A quantum dot of 16 unit cubes in three layers

Layer 1:
· · A · ·
· B C D E
F G H · ·
I · · · ·

Layer 2:
· · J · ·
K L · · ·
M N · · ·
· · · · ·

Layer 3:
· · O · ·
· · · · ·
P · · · ·
· · · · ·

Layers are stacked along z, with x to the right and y up the page. Bound the lowest eigenvalue λ of the continuum −∇² in the union of A to P, with ψ = 0 on its surface. How is the kinetic energy shared between the directions?

Bounds, including the ranges in percent, are rounded outwards (lower ones down, upper ones up). Gaps and those ranges come from the printed bounds.

Enlarging the dot lowers λ, so the enclosing 5×4×3 box gives λ ≥ π²(1/25 + 1/16 + 1/9) ≥ 2.108. The ball of the same volume 16, with a radius just under 1.5632, lies lower too (Faber–Krahn), so λ ≥ π²/1.5632² ≥ 4.038. Along a wall-to-wall chord of length ℓ, the kinetic energy is at least π²/ℓ² per unit probability. Summed over the axis-parallel chords through a point, 1/ℓ² is 1/9 + 1/9 + 1/4 = 17/36 in F; 1/16 + 1/4 + 1/4 = 9/16 in B; 1/9 + 1/4 + 1/4 = 11/18 in G and M; 1/4 + 1/4 + 1/4 = 3/4 in L and N; 1/16 + 1/9 + 1 = 169/144 in C; 1/9 + 1/9 + 1 = 11/9 in A and H; and no less in D, E, I, J, K, O and P. So λ ≥ 17π²/36 ≥ 4.660.

A plane section, which costs at least its own lowest level (certified separately), can replace two of the chords. Each cube then pays for its section and for the chord normal to it.

normal | sections and their lower bounds | a cheapest cube | λ ≥
x | BGLN 4.93; FIKMP 7.68; ACHJO 9.18; D, E 19.73 | B: 4.93 + π²/16 | 5.54
y | FGHMNP 4.48; BCDEKL 8.50; AJO 10.96; I 19.73 | H: 4.48 + π²/9 | 5.57
z | ABCDEFGHI 4.14; KLMN 4.93; J, O, P 19.73 | A: 4.14 + π²/9 | 5.23

The inscribed 2×2×1 box BCGH gives λ ≤ 3π²/2 ≤ 14.81. A better trial state mixes the normalized ground states of four boxes, each extended by zero: u₁ on BCGH (2×2×1, level 14.81), u₂ on BGLN (1×2×2, level 14.81), u₃ on FGMN (2×1×2, level 14.81) and u₄ on KLMN (2×2×1, level 14.81). Where they overlap, (∫uᵢuⱼ, ∫∇uᵢ·∇uⱼ) is (0.360, 2.67) for u₁u₂, u₂u₃, u₂u₄ and u₃u₄; (0.114, 0.283) for u₁u₃. These are rounded to the safe side, and ψ = 7u₁ + 10u₂ + 9u₃ + 8u₄ has ∫ψ² ≥ 533.004 and ∫|∇ψ|² ≤ 6055.878, so λ ≤ 11.37.

Hersch's method gives each shared face its own number p, and adds p∫ψ² over that face to the energy on one side and −p∫ψ² on the other, which changes nothing in total. Each cube then separates into intervals with these Robin coefficients at their ends (∞ at walls), and λ is at least the lowest cube's level. The table gives each interval's two coefficients and its ground state, with rounded constants and coordinates measured within the cube, and adds up the exact levels, each rounded down.

cube | x ends: ground state | y | z | level ≥
A | (∞, ∞): sin(πx) | (−2.8, ∞): sinh(2.78(1−y)) | (∞, 3.3): sin(2.49z) | 9.86 − 7.72 + 6.22 = 8.36
B | (∞, 1.8): sin(2.25x) | (−0.6, ∞): sin(1.05(1−y)) | (∞, −0.1): sin(1.50z) | 5.04 + 1.10 + 2.26 = 8.40
C | (−1.8, 3.3): sinh(1.77(1−x) + 0.60) | (0.2, 2.8): sin(1.29(1−y) + 0.43) | (∞, ∞): sin(πz) | −3.13 + 1.66 + 9.86 = 8.39
D | (−3.3, 3.3): exp(−3.3x) | (∞, ∞): sin(πy) | (∞, ∞): sin(πz) | −10.89 + 9.86 + 9.86 = 8.83
E | (−3.3, ∞): sinh(3.29(1−x)) | (∞, ∞): sin(πy) | (∞, ∞): sin(πz) | −10.83 + 9.86 + 9.86 = 8.89
F | (∞, −0.7): sin(0.921x) | (3.3, ∞): sin(2.49(1−y)) | (∞, −0.5): sin(1.17z) | 0.84 + 6.22 + 1.35 = 8.41
G | (0.7, 1.9): cos(1.40x − 0.46) | (∞, 0.6): sin(1.88y) | (∞, 0.2): sin(1.69z) | 1.95 + 3.53 + 2.85 = 8.33
H | (−1.9, ∞): sinh(1.80(1−x)) | (∞, −0.2): sin(1.43y) | (∞, ∞): sin(πz) | −3.24 + 2.05 + 9.86 = 8.67
I | (∞, ∞): sin(πx) | (∞, −3.3): sinh(3.29y) | (∞, ∞): sin(πz) | 9.86 − 10.83 + 9.86 = 8.89
J | (∞, ∞): sin(πx) | (∞, ∞): sin(πy) | (−3.3, 3.3): exp(−3.3z) | 9.86 + 9.86 − 10.89 = 8.83
K | (∞, −1.2): sinh(0.790x) | (−1.2, ∞): sinh(0.790(1−y)) | (∞, ∞): sin(πz) | −0.63 − 0.63 + 9.86 = 8.60
L | (1.2, ∞): sin(2.09(1−x)) | (−0.5, ∞): sin(1.17(1−y)) | (0.1, ∞): sin(1.63(1−z)) | 4.37 + 1.35 + 2.66 = 8.38
M | (∞, −0.3): sin(1.35x) | (∞, 1.2): sin(2.09y) | (0.5, 3.3): sin(1.48(1−z) + 0.42) | 1.82 + 4.37 + 2.18 = 8.37
N | (0.3, ∞): sin(1.74(1−x)) | (∞, 0.5): sin(1.84y) | (−0.2, ∞): sin(1.43(1−z)) | 3.03 + 3.37 + 2.05 = 8.45
O | (∞, ∞): sin(πx) | (∞, ∞): sin(πy) | (−3.3, ∞): sinh(3.29(1−z)) | 9.86 + 9.86 − 10.83 = 8.89
P | (∞, ∞): sin(πx) | (∞, ∞): sin(πy) | (−3.3, ∞): sinh(3.29(1−z)) | 9.86 + 9.86 − 10.83 = 8.89

Hence λ ≥ 8.33, set by G, which beats the planes' 5.57. Subdividing tightens this. Each row below uses the optimal p on its grid for the lower bound, and Rayleigh–Ritz with piecewise triquadratic functions for the upper one. Graded parts grow as 1:3:5 from both ends.

parts per side | numbers p | functions | lower | upper | gap/upper | time
1 | 19 | 39 | 8.42 | 10.12 | 17% | 10 ms
2 equal | 268 | 615 | 8.94 | 9.88 | 9.5% | 60 ms
4 equal | 2608 | 6447 | 9.33 | 9.78 | 4.6% | 0.7 s
4 graded | 2608 | 6447 | 9.43 | 9.75 | 3.3% | 0.8 s
6 graded | 9324 | 23639 | 9.57 | 9.74 | 1.7% | 4.5 s

Let T be the ground state's kinetic energy along one axis. Multiplying that term by t is the same as dividing lengths along the axis by √t, and the new level is at most 9.74 + (t − 1)T.

axis | t | lower | upper | hence
x | 0.64 | 8.30 | 8.55 | T ≤ 4.00
x | 1.44 | 10.62 | 10.98 | T ≥ 2.00
y | 0.64 | 8.16 | 8.43 | T ≤ 4.39
y | 1.44 | 10.75 | 11.10 | T ≥ 2.29
z | 0.64 | 8.12 | 8.40 | T ≤ 4.50
z | 1.44 | 10.80 | 11.14 | T ≥ 2.40

With 9.57 ≤ λ ≤ 9.74, T is 20% to 42% of λ along x (the best trial state has 31.0%), 23% to 46% of λ along y (the best trial state has 34.0%) and 24% to 48% of λ along z (the best trial state has 35.0%).